Moment bounds for two spin-1 ions joined by two ligands at 90°

The cluster has eight orbitals and 12 electrons, with model parameters in eV:
- ions A and B: orbitals d₁ and d₂ at ε = −2; U = 3, J = 0.5
- ligands L and M: orbitals x and y at ε = −8; U = 4, J = 0.8
Each atom has Σ εᵢnᵢ + U Σ nᵢ↑nᵢ↓, plus Kanamori's (U − 5J/2)nᵢnⱼ − 2J Sᵢ·Sⱼ + J(c†ᵢ↑c†ᵢ↓cⱼ↓cⱼ↑ + h.c.) for each pair of its orbitals. The hopping −t Σσ (c†ᵢσ cⱼσ + h.c.) has t = 0.42 for A(d₁)–L(x), A(d₁)–L(y), B(d₁)–L(y), A(d₁)–M(x), A(d₁)–M(y) and B(d₁)–M(y); t = −0.42 for B(d₁)–L(x) and B(d₁)–M(x); t = −0.1 for A(d₁)–B(d₁).

E(S) is this finite model's lowest energy with total spin S, measured from −37 eV, the rounded minimum without hopping. Do high-degree operators on single atoms or bilinears between atoms give the better lower bound?

Bounds are rounded outwards (lower ones down, upper ones up). Gaps and percentages come from the printed numbers, and those marked ≤ are rounded up.

Writing n(s) for n electrons with spin s, the interacting atoms have these lowest energies at and near their fillings:
- A and B: 1(1/2) at −2; 2(0) at −1.5; 2(1) at −2.5; 3(1/2) at 0.5
- L and M: 2(0) at −12.8; 2(1) at −14.4; 3(1/2) at −16; 4(0) at −16

Without hopping, a lowest state has 2(1) on A, 4(0) on L, 4(0) on M and 2(1) on B, at −2.5 − 16 − 16 − 2.5. With it, numerical eigenvectors give E(0) ≤ −0.44315, E(1) ≤ −0.44083 and E(2) ≤ −0.43612. For certified lower bounds we minimize ⟨H⟩ over symmetric moments that make ⟨X†Y⟩ positive semidefinite for X and Y in one list for the whole cluster, in a state annihilated by Σnᵢ − 12, by the total Sᶻ − S and S⁺, and by operators that lead to an impossible sector. The list always has 1, c, c† and the bilinears within each atom.

One route adds the bilinears between atoms, which gives the D, Q and G conditions. The other makes each interacting atom's density matrix positive, and adds the spin-½ parts of its cubic operators c†cc and quintic ones c†c†ccc, with adjoints, in which just one orbital, a hopping one, appears an odd number of times. For example, with A's orbitals numbered in order, the commutator of c₁↑ with that atom's energy is −2c₁↑ + 3n₁↓c₁↑ + 1.5n₂↑c₁↑ + 2n₂↓c₁↑ − 0.5S⁻₂c₁↓ + 0.5c†₁↓c₂↓c₂↑. Spin dressing adds Sᶻc↑ + S⁻c↓, with an ion's spin and another atom's hopping electron.

constraints | moments for each S | seconds | E(0) ≥ | E(1) ≥ | E(2) ≥ | gap/|E(0)|
atomic density matrices | 111, 225, 225 | 0.4 | −0.643 | −0.575 | −0.4388 | 45%
those + cubic | 283, 569, 569 | 2.6 | −0.4699 | −0.4634 | −0.43616 | 6.0%
those + cubic + quintic | 679, 1361, 1361 | 14 | −0.4668 | −0.4612 | −0.43616 | 5.3%
DQG | 289, 696, 696 | 2.9 | −0.44413 | −0.44087 | −0.43613 | 0.22%
DQG + atomic density matrices | 299, 713, 713 | 8.8 | −0.44412 | −0.44087 | −0.43613 | 0.22%
both routes | 811, 1737, 1737 | 48 | −0.44362 | −0.44085 | −0.43613 | 0.11%
both + spin dressing | 998, 2137, 2137 | 73 | −0.44331 | −0.44085 | −0.43613 | 0.036%

For the singlet, which hopping takes down to −0.443 eV, the atomic route leaves 24 times the gap that DQG does. The trial states put the triplet 2.32 meV above the singlet, and the table proves at least 2.3 meV. These are some uncertified optimal moments for S = 0, each rounded on its own, where a hop is Σσ (c†c + h.c.).

mean of | first row | with cubic | DQG | last row | trial state, symmetrized
electrons in A(d₁) | 1.000 | 1.024 | 1.062 | 1.062 | 1.062
electrons in A(d₂) | 1.070 | 1.049 | 1.000 | 1.000 | 1.000
electrons in L(x) | 1.995 | 1.966 | 1.974 | 1.973 | 1.973
electrons in L(y) | 1.935 | 1.961 | 1.965 | 1.965 | 1.965
electrons in B(d₁) | 1.000 | 1.024 | 1.062 | 1.062 | 1.062
electrons in B(d₂) | 1.070 | 1.049 | 1.000 | 1.000 | 1.000
spin squared on A | 1.912 | 1.901 | 1.919 | 1.919 | 1.919
spin squared on B | 1.912 | 1.901 | 1.919 | 1.919 | 1.919
hop A(d₁)–L(x) | 0.036 | 0.242 | 0.210 | 0.215 | 0.215
hop A(d₁)–L(y) | 0.493 | 0.291 | 0.270 | 0.266 | 0.266
hop A(d₁)–B(d₁) | −1.740 | −0.210 | −0.199 | −0.176 | −0.173
hop L(x)–B(d₁) | −0.036 | −0.242 | −0.210 | −0.215 | −0.215
spin product of A and B | −1.859 | −1.847 | −1.874 | −1.875 | −1.875

Scaling every hopping changes the comparison as follows.

S | factor | E(S) ≤ | with cubic | gap | DQG | gap
0 | 0.25 | −0.029771 | −0.03007 | 1.0% | −0.029859 | 0.30%
0 | 0.5 | −0.11720 | −0.1197 | 2.1% | −0.11754 | 0.29%
0 | 2 | −1.5108 | −1.741 | 15% | −1.5137 | 0.19%
0 | 4 | −6.5582 | −6.678 | 1.8% | −6.5676 | 0.14%
1 | 0.25 | −0.029596 | −0.03000 | 1.4% | −0.029597 | ≤0.01%
1 | 0.5 | −0.11653 | −0.1193 | 2.4% | −0.11655 | ≤0.02%
1 | 2 | −1.50369 | −1.681 | 12% | −1.50408 | 0.026%
1 | 4 | −5.5237 | −5.727 | 3.7% | −5.5301 | 0.12%
2 | 0.25 | −0.029244 | −0.029245 | ≤0.01% | −0.029245 | ≤0.01%
2 | 0.5 | −0.11519 | −0.11520 | ≤0.01% | −0.11520 | ≤0.01%
2 | 2 | −1.48853 | −1.48891 | 0.026% | −1.48854 | ≤0.01%
2 | 4 | −4.30734 | −4.3087 | 0.032% | −4.30735 | ≤0.01%